A two-electron InSb quantum dot in a magnetic field

Two electrons move in a continuous plane with ħω₀ = 3 meV of parabolic confinement and a perpendicular field of 0.2 T. InSb is modelled by one band with m* = 0.014, dielectric constant 16.8 and |g*| = 51, taking 1 hartree = 27211.4 meV and μ_B = 0.057884 meV/T as exact. Is the ground state a singlet or a triplet?

Bounds on ε, on energies and on the fields at which levels change order are rounded outwards (lower ones down, upper ones up). Percentages come from the printed bounds.

In meV, ½ħω_c = 0.057884 × 0.2/0.014 = 0.82691, ħω = √(3² + 0.82691²) = 3.1119, and the effective hartree is 27211.4 × 0.014/16.8² = 1.3498. So the relative motion is p² + r²/4 + λ/r with λ = √(1.3498/3.1119) = 0.65860. If λ/r raises its lowest level of angular momentum m by ε, the energy is 3.1119(2 + m + ε) − 0.82691m, less 51 × 0.057884 × 0.2 = 0.5904 for the triplets of odd m. Only m ≥ 0 can win.

In the free state, Bazley gives ε ≥ min(λ/⟨r⟩, 2), and first order ε ≤ λ⟨r⟩/(2m + 1). The tangent 1/r ≥ 3/2a − r²/2a³ leaves an oscillator.
m | ⟨r⟩ | Bazley | a | tangent | first order
0 | √(π/2) | 0.525 | 1.6 | 0.6174 + 1(√0.6784 − 1), so 0.441 | 0.826
1 | (3/2)√(π/2) | 0.350 | 2.1 | 0.4704 + 2(√0.8578 − 1), so 0.322 | 0.413
2 | (15/8)√(π/2) | 0.280 | 2.5 | 0.3952 + 3(√0.9157 − 1), so 0.265 | 0.310

Now let f be that state times n powers of r. Rayleigh–Ritz gives upper bounds, and the inner projection λ/r ≥ λ|g⟩⟨g|r|g⟩⁻¹⟨g|, on the functions g = (free Hamiltonian − energy)f, gives lower ones.
m | at λ = 0 | simple bounds | n = 8
0 | 6.224 | [7.857, 8.795] | [8.41444, 8.41445]
1 | 7.918 | [9.007, 9.204] | [9.16076, 9.16077]
2 | 10.794 | [11.665, 11.759] | [11.74227, 11.74228]
The tangent at a = 2.9 puts m = 3 above 13.207 even with the Zeeman term, and rises by about 2.2 for each further m. So the ground state is the m = 0 singlet, with the m = 1 triplet 0.74631 to 0.74633 meV higher. The simple bounds already decide among the listed m.

The first five m have these energies at other fields, where a higher m may lie lower.
B (T) | ħω | λ | m = 0 | m = 1 | m = 2 | m = 3 | m = 4
0 | √(9 + 0²) = 3.000 | 0.6708 | [8.145, 8.146] | [10.219, 10.220] | [12.931, 12.932] | [15.780, 15.781] | [18.685, 18.686]
0.05 | √(9 + 0.2067²) = 3.007 | 0.6700 | [8.162, 8.163] | [9.887, 9.888] | [12.547, 12.548] | [15.049, 15.050] | [17.901, 17.902]
0.1 | √(9 + 0.41346²) = 3.0284 | 0.6676 | [8.213, 8.214] | [9.601, 9.602] | [12.222, 12.223] | [14.390, 14.391] | [17.204, 17.205]
0.3 | √(9 + 1.2404²) = 3.2463 | 0.6448 | [8.736, 8.737] | [8.882, 8.883] | [11.473, 11.474] | [12.437, 12.438] | [15.229, 15.230]
0.4 | √(9 + 1.654²) = 3.426 | 0.6277 | [9.164, 9.165] | [8.747, 8.748] | [11.390, 11.391] | [11.820, 11.821] | [14.671, 14.672]
0.6 | √(9 + 2.481²) = 3.893 | 0.5888 | [10.272, 10.273] | [8.820, 8.821] | [11.672, 11.673] | [11.141, 11.142] | [14.215, 14.216]

These selected pairs of levels provably change order:
m | n | between (T) | width/upper end | time
0 and 1 | 2 | 0.3241 and 0.3278 | 1.1% | 0.26 s
0 and 1 | 3 | 0.32531 and 0.32552 | 0.065% | 0.25 s
0 and 1 | 4 | 0.32536 and 0.32539 | 0.0092% | 0.26 s
1 and 3 | 8 | 2.48572 and 2.48573 | 0.00040% | 0.32 s